Building the Kantorovich potential of four electrons on 9 sites of a triangular lattice

A finite lattice model has four electrons, at most one per site. Along two unit vectors at 60°, the sites are A (3,0), B (4,0), C (2,1), D (3,1), E (4,1), F (0,2), G (2,2), H (3,2), J (2,3):

      A B
     C D E
  F   G H
       J

The Coulomb pair energy 100/r is rounded to w = 100, 58, 50, 38, 33, 29, 28 at squared distances r² = 1, 3, 4, 7, 9, 12, 13. The mean occupations are ρ = A 0.25, B 0.3, C 0.35, D 0.4, E 0.4, F 0.45, G 0.55, H 0.55, J 0.75. A plan is a mixture of configurations (lists of occupied sites) with these means, and V is the least mean repulsion of any plan. No quantum state with these occupations has less.

The pair energies are
    B   C   D   E  F   G   H   J
A 100 100 100  58 38  58  50  38
B      58 100 100 29  50  58  38
C         100  50 58 100  58  50
D             100 38 100 100  58
E                 28  58 100  50
F                     50  33  38
G                        100 100
H                            100

Given any potential u on the sites, call a configuration's repulsion minus its sum of u its net energy. If c is the lowest of the 126 net energies, averaging gives V ≥ c + Σ u_i ρ_i. Start from the potential of ρ less the one unit of charge nearest the site (its own first), rounded: u = A 158, B 156, C 188, D 241, E 179, F 109, G 235, H 230, J 184. The lowest is BFGH, with c = 320 − 156 − 109 − 235 − 230 = −410, so V ≥ −410 + 762.9 = 352.9.

If every lowest configuration has at most k electrons in a set S, but ρ(S) > k, raising u on S by δ gains δ(ρ(S) − k), until a fuller configuration ties. Each step scans many sets for an S with a large gain. It lists the configurations that are lowest, then one that ties with them soonest and its present net energy.
1. S = ACJ has ρ = 1.35 but gets none from BFGH. AFGH has 1 there, at 329 − 158 − 109 − 235 − 230 = −403, so δ = 7. Now u = (165, 156, 195, 241, 179, 109, 235, 230, 191), c = −410, V ≥ 362.35.
2. S = CDG has ρ = 1.3 but gets 1 from AFGH, BCHJ, BFGH. CDEJ has 2 there, at 408 − 195 − 241 − 179 − 191 = −398, so δ = 12. Now u = (165, 156, 207, 253, 179, 109, 247, 230, 191), c = −422, V ≥ 365.95.
3. S = DGHJ has ρ = 2.25 but gets 2 from AFGH, BCHJ, BFGH, CDEJ. DFGH has 3 there, at 421 − 253 − 109 − 247 − 230 = −418, so δ = 4. Now u = (165, 156, 207, 257, 179, 109, 251, 234, 195), c = −430, V ≥ 366.95.
4. S = GJ has ρ = 1.3 but gets 1 from AFGH, BCHJ, BFGH, CDEJ, DFGH. AEGJ has 2 there, at 362 − 165 − 179 − 251 − 195 = −428, so δ = 2. Now u = (165, 156, 207, 257, 179, 109, 253, 234, 197), c = −432, V ≥ 367.55.
5. S = EFHJ has ρ = 2.15 but gets 2 from AEGJ, AFGH, BCHJ, BFGH, CDEJ, DFGH, DFGJ. DEFJ has 3 there, at 312 − 257 − 179 − 109 − 197 = −430, so δ = 2. Now u = (165, 156, 207, 257, 181, 111, 253, 236, 199), c = −436, V ≥ 367.85.
6. S = CEFGHJ has ρ = 3.05 but gets 3 from AEGJ, AFGH, BCHJ, BFGH, CDEJ, DEFJ, DFGH, DFGJ, DFHJ. CEGJ has 4 there, at 408 − 207 − 181 − 253 − 199 = −432, so δ = 4. Now u = (165, 156, 211, 257, 185, 115, 257, 240, 203), c = −448, V ≥ 368.05.

The lowest configurations can now be mixed into ρ, and such a plan attains the bound:
probability | configuration | repulsion | sum of u
0.3 | BCHJ | 58 + 58 + 38 + 58 + 50 + 100 = 362 | 810
0.2 | AEGJ | 58 + 58 + 38 + 58 + 50 + 100 = 362 | 810
0.2 | DFGH | 38 + 100 + 100 + 50 + 33 + 100 = 421 | 869
0.15 | DEFJ | 100 + 38 + 58 + 28 + 50 + 38 = 312 | 760
0.05 | AFGH | 38 + 58 + 50 + 50 + 33 + 100 = 329 | 777
0.05 | CEGJ | 50 + 100 + 50 + 58 + 50 + 100 = 408 | 856
0.05 | DFGJ | 38 + 100 + 58 + 50 + 38 + 100 = 384 | 832
Hence V = 0.3·362 + 0.2·362 + 0.2·421 + 0.15·312 + 0.05·329 + 0.05·408 + 0.05·384 = 368.05, which is 109.46 below the mean field, Σ_{i<j} w_ij ρ_i ρ_j ≈ 477.51. Relative to that 109.46, the gap was 14% initially, 5.2% after step 1, 1.0% after step 3 and 0.18% after step 5.